Ising model on the star lattice, with J₁, J₂, J₃, J₄ and J₅

The infinite star lattice has sites (0,−5), (−5,0), (5,0), (3,1), (1,3), (0,5), repeated with periods (4,4) and (−4,8), with metric R² = x² + xy + y². Each site has a spin σ = ±1, and H = Σ J σᵢσⱼ, counting each pair once, with couplings labelled by symmetry class.

class | R² | example | pairs per site
1 | 3 | (5,0) to (3,1) | 1
2 | 4 | (3,1) to (1,3) | 1/2
3 | 13 | (5,0) to (1,3) | 2
4 | 25 | (5,0) to (0,5) | 1
5 | 27 | (7,0) to (1,3) | 1

Bound the ground-state energy per site, E₀, for (J₁, J₂, J₃, J₄, J₅) = (4, −1, −3, −4, 2), (3, 1, 1, −1, 1), (6, 2, 1, 1, −1), (5, 2, 3, 1, −2) and (8, 1, −3, −1, −1).

With spatial averages C = ⟨σᵢσⱼ⟩, the energy per site is E = J₁C₁ + (1/2)J₂C₂ + 2J₃C₃ + J₄C₄ + J₅C₅. An inequality that holds in every state of a small cluster can be averaged over all the cluster's symmetry images. That makes it a linear constraint on these moments in any configuration, periodic or not. Below, a, b, c, … are the values on a cluster's sites, in order, and brackets give the classes of their pairs. Each step adds a constraint that the last optimum violates, and minimizes E again. The steps were picked from a wider search, with the final certificate known.

For (4, −1, −3, −4, 2), E = 4C₁ − (1/2)C₂ − 6C₃ − 4C₄ + 2C₅. Term by term, E ≥ −33/2 at the moments (C₁, C₂, C₃, C₄, C₅) = (−1, 1, 1, 1, −1).
On the triangle a (5,0), b (3,1), c (0,5) [ab in class 1; bc in 3; ac in 4], ⟨(a+b−c)²⟩ = 3 + 2C₁ − 2C₃ − 2C₄ ≥ 1, as the sum is odd, so L₁ = 1 + C₁ − C₃ − C₄ ≥ 0. It was −2 at the last optimum; now linear programming gives E ≥ −17/2 at (−1, 1, 1, −1, −1).
On the triangle a (4,−1), b (7,0), c (1,3) [ab, ac in 3; bc in 5], (b+c−a)² ≥ 1 gives L₂ = 1 − 2C₃ + C₅ ≥ 0. It was −2; now E ≥ −13/2 at (−1, 1, 0, 0, −1).
On (4,−3), (7,0), (1,3) [all pairs in class 5], (a+b+c)² ≥ 1 gives L₃ = 1 + 3C₅ ≥ 0. It was −2; now E ≥ −35/6 at (−1, 1, 1/3, −1/3, −1/3).
On (7,0), (3,1), (1,3) [bc in 2; ab in 3; ac in 5], (a−b+c)² ≥ 1 gives L₄ = 1 − C₂ − C₃ + C₅ ≥ 0. It was −2/3; now E ≥ −11/2 at (−1, 1/3, 1/3, −1/3, −1/3).
On a (4,−3), b (5,0), c (7,0), d (3,1), e (1,3) [bd in 1; bc, de in 2; ab, ad, be, cd in 3; ac, ae, ce in 5], ⟨(a−b+c−d+e)²⟩ = 5 + 2C₁ − 4C₂ − 8C₃ + 6C₅ ≥ 1, so L₅ = 2 + C₁ − 2C₂ − 4C₃ + 3C₅ ≥ 0. It was −2; now E ≥ −16/3 at (1/3, 0, 1/3, 1, −1/3).
The certificate is E + 16/3 = (15/4)L₁ + (5/8)L₂ + (5/24)L₃ + (1/4)L₅ + (1/4)(1 − C₄), in which no term is negative. From above, a search of periodic cells suggests σ = −1 only where x + y ≡ 0, 1, 3, 4, 5, 8, 9, 13, 23, 27, 28, 31 mod 32 (48-site cell). Per cell 16 of 48, 12 of 24, 32 of 96, 0 of 48 and 32 of 48 pairs are antiparallel, which matches the optimum, so E₀ = −16/3.
Relative to the ordering energy (a uniformly random configuration’s energy minus this one’s), 16/3, the gap went 209%, 59%, 22%, 9.4%, 3.1%, 0, and dropping one constraint reopens it to 125% (L₁), 16% (L₂), 7.8% (L₃) or 3.1% (L₅). For general couplings the multipliers are (4J₁ + J₂)/4 on L₁, (3J₂ − 4J₁ − 8J₃)/8 on L₂, (4J₁ + 3J₂ + 8J₃ + 8J₅)/24 on L₃, −J₂/4 on L₅ and (−4J₁ − J₂ − 4J₄)/4 on (1 − C₄). Varying J₄ alone, the proof holds for J₄ ≤ −15/4. Above −15/4 the structure is beaten by σ = −1 only where y ≡ 3 mod 4 (6-site cell), with moments (−1/3, −1/3, 1/3, 1/3, −1/3).

For (3, 1, 1, −1, 1), E = 3C₁ + (1/2)C₂ + 2C₃ − C₄ + C₅. With L₁ to L₅, E ≥ −41/6 at (−1, −1, −1, 1, −1/3).
On the sites of L₂, (a+b+c)² ≥ 1 gives L₆ = 1 + 2C₃ + C₅ ≥ 0. It was −4/3; now E ≥ −11/2 at (−1, −1, −1, 1, 1).
On (4,−1), (5,0), (3,1) [all pairs in class 1], (a+b+c)² ≥ 1 gives L₇ = 1 + 3C₁ ≥ 0. It was −2; now E ≥ −7/2 at (−1/3, −1, −1, 1, 1).
On (5,0), (3,1), (1,3) [ab in 1; bc in 2; ac in 3], (a+b+c)² ≥ 1 gives L₈ = 1 + C₁ + C₂ + C₃ ≥ 0. It was −4/3; now E ≥ −19/6 at (−1/3, −1/3, −1/3, 1, −1/3).
On a (4,−1), b (5,0), c (7,0), d (3,1), e (1,3) [ab, ad, bd in 1; bc, de in 2; ac, ae, be, cd in 3; ce in 5], ⟨(a+b+c+d+e)²⟩ = 5 + 6C₁ + 4C₂ + 8C₃ + 2C₅ ≥ 1, so L₉ = 2 + 3C₁ + 2C₂ + 4C₃ + C₅ ≥ 0. It was −4/3; now E ≥ −17/6 at (−1/3, 1/3, −1/3, 1, −1/3).
The certificate is E + 17/6 = (1/12)L₃ + (1/2)L₆ + (3/4)L₇ + (1/4)L₉ + (1 − C₄). Take σ = −1 only where y ≡ 0, 1, 5, 7, 11, 12 mod 16 (24-site cell). Per cell 16 of 24, 4 of 12, 32 of 48, 0 of 24 and 16 of 24 pairs are antiparallel, which matches the optimum, so E₀ = −17/6.
Relative to the ordering energy, 17/6, the gap went 141%, 94%, 24%, 12%, 0, and dropping one constraint reopens it to 12% (L₆), 19% (L₇) or 12% (L₉). Dropping just L₃ costs nothing. For general couplings the multipliers are (J₂ − 4J₃ + 4J₅)/12 on L₃, (2J₃ − J₂)/2 on L₆, (4J₁ − 3J₂)/12 on L₇, J₂/4 on L₉ and −J₄ on (1 − C₄). Varying J₄ alone, the proof holds for J₄ ≤ 0. Above 0 the structure is beaten by σ = −1 only where 4x − y ≡ 1, 4, 8 mod 12 (6-site cell), with moments (−1/3, 1/3, −1/3, −1/3, −1/3).

For (6, 2, 1, 1, −1), E = 6C₁ + C₂ + 2C₃ + C₄ − C₅. With L₁ to L₉, E ≥ −5 at (−1/3, −1/3, −1/3, −1, 1).
On the sites of L₁, (a+b+c)² ≥ 1 gives L₁₀ = 1 + C₁ + C₃ + C₄ ≥ 0. It was −2/3; now E ≥ −13/3 at (−1/3, −1, 1/3, −1, 1).
On the sites of L₄, (b+c−a)² ≥ 1 gives L₁₁ = 1 + C₂ − C₃ − C₅ ≥ 0. It was −4/3, but (−1/3, −1/3, −1/3, −1/3, 1) still reaches −13/3.
On a (4,−1), b (5,0), c (7,0), d (3,1), e (8,1), f (1,3), g (8,3), k (0,5), l (0,7), add these lines, whose means follow the arrows:
  2bd + ab + ad + ce + fk → 6C₁
  bc + df → 2C₂
  ac + af + be + bf + cd + dk → 6C₃
  bk + de → 2C₄
  −(bg + dl) → −2C₅
  ek − gl → 0, in a further class 8′, with R² = 48
Over 2⁹ states the least sum is −6, so L₁₂ = 3 + 3C₁ + C₂ + 3C₃ + C₄ − C₅ ≥ 0. It was −2/3; now E ≥ −35/9 at (−1/3, −5/9, −1/9, −5/9, 5/9).
The certificate is E + 35/9 = (11/9)L₇ + (1/3)L₁₀ + (1/3)L₁₁ + (2/3)L₁₂. Take σ = −1 only where 7x + y ≡ 1, 2, 3, 5, 9, 10, 18, 19, 23 mod 24 (36-site cell). Per cell 24 of 36, 14 of 18, 40 of 72, 28 of 36 and 8 of 36 pairs are antiparallel, which matches the optimum, so E₀ = −35/9.
Relative to the ordering energy, 35/9, the gap went 29%, 11%, 11%, 0, and dropping one constraint reopens it to 63% (L₇), 2.9% (L₁₀), 11% (L₁₁) or 11% (L₁₂). The simpler choice of σ = −1 only where 4x − y ≡ 1, 5, 7, 11, 16, 19, 23, 28, 32, 37, 41, 44 mod 48 (24-site cell) has moments (−1/3, −1/3, −1/3, 1/3, 1), so the certificate's nonzero term is L₁₀ = 2/3, and it lies (1/3)·(2/3) = 2/9 above the lower bound.

For (5, 2, 3, 1, −2), E = 5C₁ + C₂ + 6C₃ + C₄ − 2C₅. With L₁ to L₁₂, E ≥ −23/3 at (−1/3, 1, −1, 1, 1).
On (4,−1), (5,0), (1,3) [ab in 1; ac, bc in 3], (a+b+c)² ≥ 1 gives L₁₃ = 1 + C₁ + 2C₃ ≥ 0. It was −4/3; now E ≥ −17/3 at (−1/3, −1/3, −1/3, 1/3, 1).
The certificate is E + 17/3 = (1/6)L₇ + L₁₂ + (3/2)L₁₃ + (1 − C₅). Take σ = −1 only where 4x − y ≡ 1, 5, 7, 11, 16, 19, 23, 28, 32, 37, 41, 44 mod 48 (24-site cell). Per cell 16 of 24, 8 of 12, 32 of 48, 8 of 24 and 0 of 24 pairs are antiparallel, which matches the optimum, so E₀ = −17/3.
Relative to the ordering energy, 17/3, the gap went 35%, 0, and dropping one constraint reopens it to 5.9% (L₇), 12% (L₁₂) or 35% (L₁₃). The simpler choice of σ = −1 only where x + y ≡ 0, 3, 5 mod 8 (12-site cell) has moments (−1/3, −1/3, −1/3, 1, 1), so the certificate's nonzero term is L₁₂ = 2/3, and it lies 2/3 above the lower bound.

For (8, 1, −3, −1, −1), E = 8C₁ + (1/2)C₂ − 6C₃ − C₄ − C₅. With L₁ to L₁₃, E ≥ −47/6 at (−1/3, 7/9, 7/9, −1/9, 1).
On the sites of L₁₃, (a+b−c)² ≥ 1 gives L₁₄ = 1 + C₁ − 2C₃ ≥ 0. It was −8/9; now E ≥ −35/6 at (−1/3, 1/3, 1/3, 1/3, 1).
On (7,0), (1,3), (0,5) [bc in 1; ab in 5; ac in a further class 7, with R² = 39], (b+c−a)² ≥ 1 gives 1 + C₁ − C₅ − C₇ ≥ 0. On (4,−3), (−4,1), (1,3) [ac in 5; bc in 7; ab in 8′], (b+c−a)² ≥ 1 gives 1 − C₅ + C₇ − C₈′ ≥ 0. On a (5,0), b (3,1), c (8,1), d (1,3), e (0,5) [ab, de in 1; bd in 2; ac, ad, be in 3; ae, bc in 4; cd in 7; ce in 8′], ⟨(c+d+e−a−b)²⟩ = 5 + 4C₁ − 2C₂ − 6C₃ − 4C₄ + 2C₇ + 2C₈′ ≥ 1, so 2 + 2C₁ − C₂ − 3C₃ − 2C₄ + C₇ + C₈′ ≥ 0. Adding these three with weights 2, 1 and 1 cancels C₇ and C₈′ and leaves L₁₅ = 5 + 4C₁ − C₂ − 3C₃ − 2C₄ − 3C₅ ≥ 0. It was −4/3; now E ≥ −17/3 at (−1/3, 0, 1/3, 1/3, 2/3).
The certificate is E + 17/3 = (3/4)L₁ + (37/24)L₇ + (5/8)L₁₁ + (17/8)L₁₄ + (1/8)L₁₅. Take σ = −1 only at (0,−7), (5,−5), (1,−4), (4,−3), (−8,−1), (−3,−1), (5,0), (7,0), (3,1), (8,1), (15,1), (1,3), (8,3), (−3,4), (11,4), (0,5), (7,5), (0,7), (5,7), (1,8), (3,8), (4,11), (7,12), (3,13), with periods (−8,16), (20,8) (48-site cell). Per cell 32 of 48, 12 of 24, 32 of 96, 16 of 48 and 8 of 48 pairs are antiparallel, which matches the optimum, so E₀ = −17/3.
Relative to the ordering energy, 17/3, the gap went 38%, 2.9%, 0, and dropping one constraint reopens it to 8.8% (L₁), 41% (L₇), 15% (L₁₁), 27% (L₁₄) or 2.9% (L₁₅). As C₂ = (1/2)L₁ + (1/4)L₇ + (3/4)L₁₁ − (1/4)L₁₄ − (1/4)L₁₅, any configuration within ε of E₀ has −2ε ≤ C₂ ≤ (6/5)ε.

The searches whose results were kept took 0.5 s.